Quantum Max Cut on a graph with 8 vertices and 10 edges

On 8 qubits, hᵢⱼ = (1 − SWAPᵢⱼ)/2 projects on a singlet. Bound the top eigenvalue λ of Σ hᵢⱼ over the 10 edges 1–2, 2–3, 2–6, 2–8, 3–4, 4–5, 4–7, 5–6, 5–7, 7–8.

Bounds are rounded outwards (lower ones down, upper ones up). Percentages come from the printed bounds, and the share of λ that the matching achieves is rounded down.

Any state's score bounds λ from below. A maximum cut, {1,3,6,7,8} | {2,4,5}, misses 4–5, 7–8, and scores 8/2 as a product state. Singlets on the matching 1–2, 3–4, 5–6, 7–8 leave 1/4 on the other edges, and score 4 + 6/4 = 5.5.

From above, a star of d edges has Σh ≤ (d+1)/2, so the positive parts of 2⟨h⟩ − 1 form a fractional matching. Its dual, yᵢ + yⱼ ≥ 1 with y = 1 on {2} and 1/2 on {3…8} (0 elsewhere), gives λ ≤ (10 + 4)/2 = 7.

Squares of Hermitian operators are nonnegative, and expand by h² = h and {hᵢⱼ, hᵢₖ} = (hᵢⱼ + hᵢₖ − hⱼₖ)/2. Images are under the 6 symmetries generated by (5 7)(6 8) and (3 6)(4 5).
  (6 − 3h₁₂ − 2(h₂₃ + h₂₆ + h₂₈))² = 36 − 18h₁₂ − 13(h₂₃ + h₂₆ + h₂₈) − 3(h₁₃ + h₁₆ + h₁₈) − 2(h₃₆ + h₃₈ + h₆₈), weight 53
  (6 − 3h₂₃ − 5h₃₄)² = 36 − 19.5h₂₃ − 27.5h₃₄ − 7.5h₂₄, weight 14, 3 images
  (9 − 6h₃₄ − 4(h₄₅ + h₄₇))² = 81 − 48h₃₄ − 36(h₄₅ + h₄₇) − 12(h₃₅ + h₃₇) − 8h₅₇, weight 12, 3 images
The weighted sum is ≥ 0, with constant 53×36 + 3×14×36 + 3×12×81 = 6336. Dropping non-edges, each coefficient of −h should reach 961:
  1–2: 53×18 = 954, short by 7
  2–3, 2–6, 2–8: 53×13 + 14×19.5 = 962
  3–4, 5–6, 7–8: 14×27.5 + 12×48 = 961
  4–5, 4–7, 5–7: 2×12×36 + 12×8 = 960, short by 1 each
Since h ≤ 1, λ ≤ (6336 + 10)/961 < 6.6036.

Diagonalization certifies 5.91222 ≤ λ ≤ 5.91223. Measured from the lower end, the stars are 18% off and these squares 12%. At level k of a hierarchy, a semidefinite program finds the best sum of squares of degree-k polynomials in Paulis or swaps:
  Pauli level 1 (9 moments): λ ≤ 7.7264, 31% off
  swap level 1 (53 moments): λ ≤ 6.0741, 2.7% off
  Pauli level 2 (53 moments): λ ≤ 5.9266, 0.24% off
  swap level 1 plus products of two edges (103 moments): λ ≤ 5.91223, <0.001% off

Uncertified ⟨h⟩ at swap level 1 (in brackets, the top eigenstate), for one edge of each symmetry class: 0.75 (0.93) on 1–2, 0.49 (0.37) on 2–3, 0.83 (0.93) on 3–4, 0.45 (0.37) on 4–5. The relaxation puts 7.615 on the 21 pairs within {2…8}, where a total spin ≥ 1/2 allows (7 − 1)(7 + 3)/8 = 7.5. That constraint alone gives 6.0470, closing 17% of the gap.

Total spin 4 scores 0. For each lower total spin S, the top eigenvalue, and its bound from swap level 1 with ⟨hS²⟩ = S(S+1)⟨h⟩ imposed:
  S = 3, irrep [7,1], dimension 8 − 1 = 7: x/2 ≈ 2.618, where x² − 6x + 4 = 0; bound 2.619
  S = 2, irrep [6,2], dimension 28 − 8 = 20: 4.664; bound 4.750
  S = 1, irrep [5,3], dimension 56 − 28 = 28: 5.536; bound 5.787
  S = 0, irrep [4,4], dimension 70 − 56 = 14: x/2 ≈ 5.912, where x³ − 22x² + 144x − 280 = 0; bound 5.941
Only S = 0 has a bound reaching λ.

By the printed squares alone, the matching achieves 5.5/6.6036 ≥ 83.2% of λ.